Is the CCSD density matrix that of any state? SnF⁺ at 2.8 Å, (10e, 8o)

The bond is stretched from 1.90 to 2.8 Å. H is the Coulomb Hamiltonian of 10 electrons in the 8 natural orbitals of a ¹A₁ CASSCF/def2-SVP (core potential on Sn) solution, with 10 inner orbitals (5 a₁, 1 a₂, 2 b₁, 2 b₂) kept full. This finite model is defined by its integrals in double precision, and its lower bounds say nothing about the continuum.

Orbitals (C2v labels; main atomic weights; outer means beyond the valence shells):
1 (a₁): F 2sσ
2 (a₁): Sn 5sσ
3 (b₁), 4 (b₂): F 2pπ
5 (a₁): σ; F 2p 71%, Sn 5p 28%
6 (a₁): σ*; Sn 5p 62%, F 2p 27%
7 (b₁), 8 (b₂): outer F pπ

The determinant Φ with occupations |22222000⟩ lies at −312.3151 hartree. E is H's lowest singlet eigenvalue, in millihartree (mEh) from there, and −E will be called the correlation energy. Which positivity conditions do the CCSD moments break, and does that take the CCSD energy below E?

Energy bounds are rounded outwards (lower ones down, upper ones up), and the Hartree–Fock, MP2, CCSD and CCSD(T) energies towards E. The bounds' gaps, and the percentages that follow, come from the printed numbers.

⟨H⟩ is linear in the one- and two-electron density matrices (the moments), so its minimum under conditions that every state obeys is a lower bound, here certified in interval arithmetic. The minimizing moments are called the optimum. With annihilators a, occupations n = a†a and their total N, ⟨B†B⟩ ≥ 0 for any linear combination B of monomials aa (D), a†a† (Q) or a†a (G). For aaa (T1) or a†aa (T2), the three-electron terms cancel in ⟨B†B + BB†⟩ ≥ 0. The moments are spin-invariant, and obey the sum rules ⟨X(N − 10)⟩ = ⟨XS_z⟩ = 0 for X = 1 or a†a.

Full CI (328 ¹A₁ functions) gives a state Ψ with the leading weights |22222000⟩ 0.916, |22220200⟩ 0.062, |22121110⟩ 0.0051, |22211101⟩ 0.0051, |22112011⟩ 0.0041, |22022020⟩ 0.0024. Ψ proves E ≤ −129.740 and is numerically exact, so a lower bound's gap to that is its own slack. MP2, CCSD (iterated from the CISD amplitudes) and CCSD(T) are floating-point values for the same H, on the restricted Hartree–Fock solution that Φ relaxes to. Its HOMO–LUMO gap is 0.52 hartree. In mEh from Φ, it lies at −2.538, MP2 at −128.442, CCSD at −127.571 and CCSD(T) at −129.193.

The CCSD moments are symmetrized matrix elements between its left (Λ) and right states. They obey the sum rules and give its energy, but since the two states differ, squares need not be positive. Like the optima, they are uncertified. In this selection, n with no arrow counts both spins, and S is an orbital's spin.
rounded mean of | Ψ | CCSD | DQG+T1+T2 | DQG
n₁ | 1.999 | 1.999 | 1.999 | 1.999
n₂ | 1.998 | 1.998 | 1.998 | 1.998
n₃, n₄ | 1.984 | 1.985 | 1.984 | 1.981
n₅ | 1.864 | 1.868 | 1.864 | 1.859
n₆ | 0.139 | 0.135 | 0.139 | 0.148
n₇, n₈ | 0.016 | 0.015 | 0.016 | 0.017
a†₆↑a†₆↓a₅↓a₅↑ | −0.241 | −0.239 | −0.240 | −0.244
a†₇↑a†₇↓a₃↓a₃↑ | −0.052 | −0.051 | −0.052 | −0.054
a†₆↑a†₆↓a₂↓a₂↑ | −0.029 | −0.028 | −0.029 | −0.033
S₅·S₆ | −0.007 | −0.007 | −0.007 | −0.005
S₃·S₇ | −0.007 | −0.007 | −0.007 | −0.007

An eigenvalue is the least value of a condition's mean square over B with coefficients of norm 1. For the CCSD moments:
condition | eigenvalue | its operator B
D | −0.00008 | 0.71 a₇↓a₆↑ − 0.71 a₇↑a₆↓ + …
Q | −0.00017 | 0.92 a†₅↑a†₅↓ + 0.23 a†₆↑a†₆↓ − 0.21 a†₃↑a†₃↓ − 0.21 a†₄↑a†₄↓ + …
G | −0.00022 | 0.45 a†₃↑a₇↑ + 0.45 a†₃↓a₇↓ − 0.45 a†₄↑a₈↑ − 0.45 a†₄↓a₈↓ + 0.31 a†₅↑a₆↑ + …
T1 | −0.00009 | 0.69 a₇↑a₆↓a₂↑ − 0.69 a₇↓a₆↑a₂↑ − 0.15 a₇↓a₆↑a₁↑ + 0.14 a₇↑a₆↓a₁↑ + …
T2 | −0.00060 | 0.52 n₆↓a₅↑ + 0.42 n₆↑a₅↑ − 0.38 n₅↓a₅↑ − 0.34 a†₅↓a₆↓a₆↑ − 0.17 a†₇↑a₆↑a₃↑ + …

CCSD violates D, for example on orbitals 3 [F 2pπ], 5 [σ], 6 [σ*] and 7 [outer F pπ]. Take B₁ = a₅↑a₃↑ and B₂ = a₇↑a₆↑.
rounded mean of | Ψ | CCSD
B₁†B₁ = n₃↑n₅↑ | 0.92531 | 0.92704
B₂†B₂ = n₆↑n₇↑ | 0.00162 | 0.00080
B₁†B₂ = a†₃↑a†₅↑a₇↑a₆↑ | −0.02979 | −0.02804
In the last column the cross term's size exceeds the Cauchy–Schwarz limit √(0.92704×0.00080) = 0.02723. For B = B₁ + 29B₂, ⟨B†B⟩ = 0.92704 + 841×0.00080 − 58×0.02804 = −0.02648, against 0.55991 in Ψ.

CCSD violates Q, for example on orbitals 5 [σ] and 6 [σ*]. Take B₁ = a†₆↑a†₆↓ and B₂ = a†₅↑a†₅↓.
rounded mean of | Ψ | CCSD
B₁†B₁ = (1−n₆↑)(1−n₆↓) = 1 − n₆↑ − n₆↓ + n₆↑n₆↓ | 0.92512 | 0.92755
B₂†B₂ = (1−n₅↑)(1−n₅↓) = 1 − n₅↑ − n₅↓ + n₅↑n₅↓ | 0.06307 | 0.06127
B₁†B₂ = a₆↓a₆↑a†₅↑a†₅↓ = a†₅↑a†₅↓a₆↓a₆↑ | −0.24064 | −0.23866
In the last column the cross term's size exceeds the Cauchy–Schwarz limit √(0.92755×0.06127) = 0.23839. For B = B₁ + 4B₂, ⟨B†B⟩ = 0.92755 + 16×0.06127 − 8×0.23866 = −0.00141, against 0.00912 in Ψ.

CCSD violates G, for example on orbitals 3 [F 2pπ], 5 [σ], 6 [σ*] and 7 [outer F pπ]. Take B₁ = a†₆↑a₃↓ and B₂ = a†₅↑a₇↓.
rounded mean of | Ψ | CCSD
B₁†B₁ = n₃↓(1−n₆↑) = n₃↓ − n₃↓n₆↑ | 0.92477 | 0.92663
B₂†B₂ = (1−n₅↑)n₇↓ = n₇↓ − n₅↑n₇↓ | 0.00233 | 0.00153
B₁†B₂ = a†₃↓a₆↑a†₅↑a₇↓ = a†₃↓a†₅↑a₇↓a₆↑ | −0.03991 | −0.03831
In the last column the cross term's size exceeds the Cauchy–Schwarz limit √(0.92663×0.00153) = 0.03765. For B = B₁ + 22B₂, ⟨B†B⟩ = 0.92663 + 484×0.00153 − 44×0.03831 = −0.01849, against 0.29645 in Ψ.

CCSD violates T1, for example on orbitals 2 [Sn 5sσ], 3 [F 2pπ], 5 [σ], 6 [σ*] and 7 [outer F pπ]. Take B₁ = a₅↑a₃↑a₂↑ and B₂ = a₇↑a₆↑a₂↑ (braces are anticommutators).
rounded mean of | Ψ | CCSD
{B₁†, B₁} = n₂↑n₃↑n₅↑ + (1−n₂↑)(1−n₃↑)(1−n₅↑) = 1 − n₂↑ − n₃↑ − n₅↑ + n₂↑n₃↑ + n₂↑n₅↑ + n₃↑n₅↑ | 0.92435 | 0.92621
{B₂†, B₂} = n₂↑n₆↑n₇↑ + (1−n₂↑)(1−n₆↑)(1−n₇↑) | 0.00161 | 0.00080
{B₁†, B₂} = [n₂↑ + (1−n₂↑)]a†₃↑a†₅↑a₇↑a₆↑ = a†₃↑a†₅↑a₇↑a₆↑ | −0.02979 | −0.02804
In the last column the cross term's size exceeds the Cauchy–Schwarz limit √(0.92621×0.00080) = 0.02722. For B = B₁ + 29B₂, ⟨B†B + BB†⟩ = 0.92621 + 841×0.00080 − 58×0.02804 = −0.02731, against 0.55054 in Ψ.

CCSD violates T2, for example on orbitals 2 [Sn 5sσ], 3 [F 2pπ], 5 [σ], 6 [σ*] and 7 [outer F pπ]. Take B₁ = a†₇↓a₅↑a₂↑, B₂ = a†₆↓a₃↑a₂↑ and B₃ = a†₃↓a₆↑a₂↑.
rounded mean of | Ψ | CCSD
{B₁†, B₁} = n₂↑n₅↑(1−n₇↓) + (1−n₂↑)(1−n₅↑)n₇↓ = n₇↓ + n₂↑n₅↑ − n₂↑n₇↓ − n₅↑n₇↓ | 0.92517 | 0.92703
{B₂†, B₂} = n₂↑n₃↑(1−n₆↓) + (1−n₂↑)(1−n₃↑)n₆↓ | 0.92477 | 0.92662
{B₃†, B₃} = n₂↑(1−n₃↓)n₆↑ + (1−n₂↑)n₃↓(1−n₆↑) | 0.00249 | 0.00169
{B₁†, B₂} = −[n₂↑ + (1−n₂↑)]a†₅↑a†₆↓a₇↓a₃↑ = −a†₅↑a†₆↓a₇↓a₃↑ | −0.00066 | −0.00066
{B₁†, B₃} = [n₂↑ + (1−n₂↑)]a†₃↓a†₅↑a₇↓a₆↑ = a†₃↓a†₅↑a₇↓a₆↑ | −0.03991 | −0.03831
{B₂†, B₃} = −[n₂↑ + (1−n₂↑)]a†₃↑a†₃↓a₆↓a₆↑ = −a†₃↑a†₃↓a₆↓a₆↑ | 0.01212 | 0.01230
For B = 3B₁ − B₂ + 66B₃, the last column gives ⟨B†B + BB†⟩ = 9×0.92703 + 0.92662 + 4356×0.00169 + 6×0.00066 − 396×0.03831 − 132×0.01230 = −0.15887, against 2.69750 in Ψ.

The lower bounds L are:
conditions | L | gap over −E | seconds
DQ | −615.386 | 374% | 0.06
DQG | −134.287 | 3.5% | 0.1
DQG+T1 | −132.902 | 2.4% | 0.2
DQG+T1+T2 | −129.983 | 0.19% | 1.5
Each comes with an identity ⟨H⟩ − L = a sum of squares, which holds for any moments that obey the sum rules. Split by condition, the certificates found give, in mEh:
certificate | moments | D | Q | G | T1 | T2 | rounding | ⟨H⟩ − L
DQ | Ψ | 127.277 | 358.368 | – | – | – | 0.001 | 485.646
DQ | CCSD | 124.301 | 363.515 | – | – | – | −0.001 | 487.815
DQG | Ψ | 0.519 | 0.672 | 3.355 | – | – | 0.001 | 4.547
DQG | CCSD | 0.478 | 0.747 | 5.492 | – | – | −0.001 | 6.716
DQG+T1 | Ψ | 0.079 | 0.354 | 1.893 | 0.834 | – | 0.002 | 3.162
DQG+T1 | CCSD | −0.005 | 0.598 | 4.009 | 0.730 | – | −0.001 | 5.331
DQG+T1+T2 | Ψ | 0.000 | 0.003 | 0.027 | 0.000 | 0.212 | 0.001 | 0.243
DQG+T1+T2 | CCSD | 0.000 | 0.036 | 0.207 | 0.000 | 2.169 | 0.000 | 2.412

CCSD is at least 2.169 mEh above E (about 1.7% of −E), although no state has its moments. CCSD(T) is at least 0.547 mEh above E (about 0.42% of −E). MP2 is at least 1.298 mEh above E (about 1.0% of −E).